Casimir bounds for Fe₃Mn₃ as a 6-site fragment of the face-centred cubic lattice

Sites 1, 2, 6 are Fe³⁺ (s = 5/2); sites 3, 4, 5 are Mn³⁺ (s = 2). H = Σ J Sᵢ·Sⱼ over 7 bonds (model values, cm⁻¹):
J = 20 on 1–3, 2–3, 3–6
J = 10 on 1–6, 2–6
J = 4 on 3–4, 3–5
Bound E₀, the lowest of its 27,000 energies, by splitting H into solvable pieces.

Bounds are rounded outwards (lower ones down, upper ones up). Gaps, the slack and its shares come from the printed numbers.

If H is a sum of pieces, E₀ is at least the sum of their lowest eigenvalues. S(A) sums the spins on the sites A, so S(A)² = Σ s(s+1) + 2Σ Sᵢ·Sⱼ. Two such spins of sizes a and b, coupled to c (written a ⊗ b → c), have S(A)·S(B) = [c(c+1) − a(a+1) − b(b+1)]/2. Images are under the 4 symmetries generated by (1 2) and (4 5).

Minimizing each bond, E₀ ≥ −3×20×2×(5/2 + 1) − 2×10×(5/2)×(5/2 + 1) − 2×4×2×(2 + 1) = −643. That would need S₃·S(1,2,4,5,6) = −3×7 − 2×6 = −33, below its minimum −25.

A star is a site with some of its neighbours. A linear program shares the couplings among stars:
  4 S₃·S(1,2,4,6) ≥ −4×2×(19/2 + 1) = −84; likewise S₃·S(1,2,5,6)
  12 S₃·S(1,2,6) ≥ −12×2×(15/2 + 1) = −204
  10 S₆·S(1,2) ≥ −10×(5/2)×(5 + 1) = −150
Pairs in several pieces get their full J: 12 + 2×4 = 20 on 1–3, 3–6 (and pairs equivalent by symmetry). So E₀ ≥ −2×84 − 204 − 150 = −522. No weights do better: ⟨Sᵢ·Sⱼ⟩ = −6 on 1–3, 2–3; −7.5 on 1–6, 2–6; −4 on 3–4, 3–5; −5 on 3–6 obeys all such inequalities at this energy. But it makes S(1,3,6)² = 23.5 + 2×(−6 − 7.5 − 5) = −13.5, below its minimum 0.

Adding triangles:
  4 S₃·S(1,2,4) ≥ −4×2×(7 + 1) = −64; likewise S₃·S(1,2,5)
  5 S(1,3,6)² ≥ 0; likewise S(2,3,6)²
  2 S₃·S(1,2) ≥ −2×2×(5 + 1) = −24
Pairs in several pieces get their full J: 10 + 2×4 + 2 = 20 on 1–3; 2×10 = 20 on 3–6 (and pairs equivalent by symmetry). Subtract the squares' s(s+1) terms, 10×6 + 20×8.75 = 235. So E₀ ≥ −2×64 − 24 − 235 = −387. Bicliques such as S(1,2)·S(3,6) gain nothing.

S(A)², S(B)² and S(A)·S(B) commute, so mixed pieces are solvable too, bonded or not:
  4 S₃·S(1,2,4,6) + 0.7 S(1,2,4,6)² is least at 2 ⊗ 11/2 → 7/2: 4×(−13) + 0.7×35.75 = −26.975 [2 images]
  12 S₃·S(1,2,6) + 2.8 S(1,2,6)² is least at 2 ⊗ 7/2 → 3/2: 12×(−9) + 2.8×15.75 = −63.9
  −1.4 S₄·S(1,2,6) + 0.4 S(1,2,6)² is least at 2 ⊗ 7/2 → 11/2: −1.4×7 + 0.4×15.75 = −3.5 [2 images]
  −10 S₁·S₂ ≥ −10×(5/2)×(5/2) = −62.5
Pairs in several pieces get their full J: 5.6 + 2×1.4 + 2×0.8 − 10 = 0 on 1–2; 12 + 2×4 = 20 on 1–3, 3–6; 1.4 − 1.4 = 0 on 1–4, 4–6; 5.6 + 2×1.4 + 2×0.8 = 10 on 1–6 (and pairs equivalent by symmetry). Subtract the squares' s(s+1) terms, 1.4×6 + 15×8.75 = 139.65. So E₀ ≥ −2×26.975 − 63.9 − 2×3.5 − 62.5 − 139.65 = −327.

Any state's mean energy bounds E₀ from above. A collinear state with 3, 6 down frustrates 3–6 and gives −2×100 − 2×62.5 − 2×16 + 100 = −257. In a coupled state Sᵢ acts as gᵢS(A) (projection theorem), with g = 1 at first. Joining A to B adds the energy K times the product S(A)·S(B), where K = Σ J gᵢgⱼ over the bonds between them:
  Align S(1,2) to 5: g = 1/2.
  Align S(4,5) to 4: g = 1/2.
  S(1,2) with S₆, 5 ⊗ 5/2 → 7/2: product (15.75 − 30 − 8.75)/2 = −11.5, K = 2×10×(1/2) = 10, energy −115; g scales by (30 − 11.5)/15.75 = 74/63 and −11/63.
  S(1,2,6) with S₃, 7/2 ⊗ 2 → 3/2: product (3.75 − 15.75 − 6)/2 = −9, K = 2×20×(37/63) + 20×(−11/63) = 20, energy −180; g scales by (15.75 − 9)/3.75 = 9/5 and −4/5.
  S(1,2,3,6) with S(4,5), 3/2 ⊗ 4 → 11/2: product (35.75 − 3.75 − 20)/2 = 6, K = 2×4×(−4/5)×(1/2) = −3.2, energy −19.2.
So E₀ ≤ −115 − 180 − 19.2 = −314.2, with S = 11/2.

method | certified E₀ | relative gap to −319.85
7 bonds | ≥ −643.00 | 101%
+ 32 stars | ≥ −522.00 | 63%
+ 2 triangles | ≥ −387.00 | 21%
+ 1 biclique | ≥ −387.00 | 21%
6 pieces as above | ≥ −327.00 | 2.2%
SDP, ⟨O†O⟩ ≥ 0 for O linear in the spins (8 moments, <0.1 s) | ≥ −386.76 | 21%
SDP, O quadratic (57 moments, <0.1 s) | ≥ −320.13 | 0.088%
collinear | ≤ −257.00 | 20%
coupled | ≤ −314.20 | 1.8%
diagonalization (blocks ≤ 416, 0.2 s) | −319.86 to −319.85 | 0

Uncertified ⟨Sᵢ·Sⱼ⟩, averaged over images, in the ground state (coupled state in brackets): −5.17 (−5.29) on 1–3, −5.75 (−5.75) on 1–6, −3.60 (−2.40) on 3–4, 1.54 (1.57) on 3–6. The last split's slack, −319.85 + 327 = 7.15, divides among its pieces by how far their means in that state (from unrounded correlations) exceed their minima:
piece | mean | minimum | share with images
4 S₃·S(1,2,4,6) + 0.7 S(1,2,4,6)² | −25.28 | −26.975 | 47%
12 S₃·S(1,2,6) + 2.8 S(1,2,6)² | −61.54 | −63.9 | 33%
−1.4 S₄·S(1,2,6) + 0.4 S(1,2,6)² | −2.80 | −3.5 | 20%
−10 S₁·S₂ | −62.5 | −62.5 | 0%

Diagonalization finds S = 11/2 for the ground state. It puts other total spins, led by 13/2, above −316.40, so at least 3.45 cm⁻¹ higher.